Building a superpotential for a sum of inverse powers, one function at a time

In the continuum in three dimensions, H = −∇² + V(r) (ħ = 1, mass ½), with V(r) = −4/√r + 0.5/r. Bound the lowest level E with ℓ = 0 and with ℓ = 1 by factorizing H. Errors are relative to the binding energy.

Bounds are rounded outwards (lower ones down, upper ones up). Errors come from the printed numbers, unless stated otherwise.

For ℓ = 0 and any φ(r), let A = d/dr − 1/r + φ. On reduced radial functions H = A†A + L, where L = V + φ′ + 2φ/r − φ², so E ≥ inf L (Barta), as A†A ≥ 0. If the solution of Au = 0 has a finite norm and energy, it gives the upper bound ⟨L⟩. Maximizing inf L is a convex problem. Of 27 candidate terms, each step adds the one that does best and can be rounded and proved in interval arithmetic, with near ties going to the shorter formula. A few of the others, picked by rank, are compared with it, using unrounded and uncertified optima. The tables give each step's bounds, L at a few radii, and the time to round and prove the lower bound. Errors are measured from the middle of the node count's interval.

1. Alone, r/√(0.25 + r²) leaves an error of 6.2%. Using a constant instead would make it 1.4 times as large, and using 1/(5 + r) instead would make it 2.4 times as large. With φ = 0.94r/√(0.25 + r²), L = 0.5/r − 4/√r + 2.82/√(0.25 + r²) − 0.8836r²/(0.25 + r²) − 0.94r²/(0.25 + r²)^(3/2) ≥ −2.49, tightest at r ≈ 1.7. Here u = r exp(−0.94√(0.25 + r²)).
2. Adding r/(1 + r²) removes 21% of the error. That gain would be 85% as large with r e^(−0.25r²), 73% with 1/r^(1/4) and 13% with r/√(1 + r²). With φ = 1.1r/√(0.25 + r²) − 0.31r/(1 + r²), L = 0.5/r − 4/√r + 3.3/√(0.25 + r²) − 1.21r²/(0.25 + r²) − 0.93/(1 + r²) − 1.1r²/(0.25 + r²)^(3/2) + 0.682r²/((1 + r²)√(0.25 + r²)) + 0.5239r²/(1 + r²)² ≥ −2.46, tightest at r ≈ 2.0. Here u = r (1 + r²)^(0.155) exp(−1.1√(0.25 + r²)).
3. Adding a constant removes 78% of the error. That gain would be about as large with 1/√r, 88% with r e^(−r) and 84% with r/(0.25 + r²). With φ = 1.15r/√(0.25 + r²) − 0.67r/(1 + r²) + 0.033, L = 0.566/r − 4/√r − 0.001089 + 3.45/√(0.25 + r²) − 0.0759r/√(0.25 + r²) − 1.3225r²/(0.25 + r²) − 2.01/(1 + r²) + 0.04422r/(1 + r²) − 1.15r²/(0.25 + r²)^(3/2) + 1.541r²/((1 + r²)√(0.25 + r²)) + 0.8911r²/(1 + r²)² ≥ −2.37, tightest at r ≈ 1.0 and 3.0.
4. Adding 1/(2 + r) removes 87% of the error. That gain would be 95% as large with e^(−0.5r). With φ = 0.25r/√(0.25 + r²) + 0.03r/(1 + r²) + 1.056 − 1.781/(2 + r), φ′ = 0.5/(1 + 4r²)^(3/2) − 0.03(1 + r)(r − 1)/(1 + r²)² + 1.781/(2 + r)² and L ≥ −2.3482, tightest at r ≈ 1.3 and 3.7.
5. Adding 1/(0.5 + r) removes 35% of the error. That gain would be 99% as large with r e^(−r). The term r/(1 + r²) drops out. With φ = 0.18r/√(0.25 + r²) + 1.102 − 1.48/(2 + r) − 0.1057/(0.5 + r), φ′ = 0.36/(1 + 4r²)^(3/2) + 1.48/(2 + r)² + 0.4228/(1 + 2r)² and L ≥ −2.347, tightest at r ≈ 0.32, 1.1 and 2.6.

A validated node count gives −2.3448190 < E < −2.3448189.
step | lower | error | upper | error | L(0.2) | L(0.86) | L(1.6) | L(2.7) | L(5) | time
1 | −2.49 | 6.2% | −2.334 | 0.46% | −1.57 | −2.26 | −2.48 | −2.41 | −2.19 | 20 ms
2 | −2.46 | 4.9% | −2.334 | 0.46% | −1.59 | −2.26 | −2.44 | −2.44 | −2.33 | 30 ms
3 | −2.37 | 1.1% | −2.34413 | 0.029% | −1.995 | −2.363 | −2.357 | −2.368 | −2.343 | 50 ms
4 | −2.3482 | 0.14% | −2.344789 | 0.0013% | −2.3178 | −2.3446 | −2.3476 | −2.3472 | −2.3460 | 70 ms
5 | −2.347 | 0.093% | −2.344796 | 0.00098% | −2.3025 | −2.3464 | −2.3465 | −2.3468 | −2.3381 | 90 ms

Refitting without one term multiplies the final unrounded error by 2.3 (r/√(0.25 + r²)), 20 (a constant), 5.9 (1/(2 + r)) and 1.6 (1/(0.5 + r)). At step 5 the dual optimum (uncertified), the lowest-energy distribution that these terms can't rule out, puts probabilities 0.057, 0.447 and 0.496 at r ≈ 0.329, 1.06 and 2.48. Its ⟨r⟩ ≈ 1.72 and ⟨V⟩ ≈ −3.00 compare with the true 1.75 and −2.99.

For ℓ = 1, L = V + φ′ + 4φ/r − φ².

1. Alone, a constant leaves an error of 4.1%. Using 1/(10 + r) instead would make it 1.9 times as large, and using 1/r^(1/4) instead would make it 2.0 times as large. With φ = 0.7, L = 3.3/r − 4/√r − 0.49 ≥ −1.703, tightest at r ≈ 2.7. Here u = r² exp(−0.7r).
2. Adding 1/(2 + r) removes 97% of the error. That gain would be 93% as large with e^(−0.5r). With φ = 0.99 − 1.525/(2 + r), L = 4.46/r − 4/√r − 0.9801 − 6.1/(r(2 + r)) + 3.0195/(2 + r) − 0.800625/(2 + r)² ≥ −1.6384, tightest at r ≈ 3.7. Here u = r² (2 + r)^(1.525) exp(−0.99r).
3. Adding e^(−0.5r) removes 84% of the error. That gain would be 94% as large with r/(25 + r²). With φ = 1.063 − 2.114/(2 + r) + 0.2022e^(−0.5r), L = 4.752/r − 4/√r − 1.129969 − 8.456/(r(2 + r)) + 4.494364/(2 + r) + 0.8088e^(−0.5r)/r − 0.5309772e^(−0.5r) − 2.354996/(2 + r)² + 0.8549016e^(−0.5r)/(2 + r) − 0.04088484e^(−r) ≥ −1.63666, tightest at r ≈ 1.4, 3.3 and 6.4.

A validated node count gives −1.63633810 < E < −1.63633809.
step | lower | error | upper | error | L(0.9) | L(2.1) | L(3.3) | L(4.9) | L(8) | time
1 | −1.703 | 4.1% | −1.6288 | 0.46% | −1.040 | −1.679 | −1.692 | −1.624 | −1.492 | 5 ms
2 | −1.6384 | 0.13% | −1.636319 | 0.0012% | −1.6321 | −1.6362 | −1.6381 | −1.6365 | −1.6191 | 20 ms
3 | −1.63666 | 0.020% | −1.6363357 | 0.00015% | −1.63063 | −1.63647 | −1.63665 | −1.63659 | −1.63632 | 60 ms

At step 3 the dual optimum (uncertified), the lowest-energy distribution that these terms can't rule out, puts probabilities 0.17, 0.67 and 0.16 at r ≈ 1.4, 3.3 and 6.4. Its ⟨r⟩ ≈ 3.47 and ⟨V⟩ ≈ −2.13 compare with the true 3.45 and −2.12.

These factorizations alone put the excitation energy between 0.7081 and 0.7107.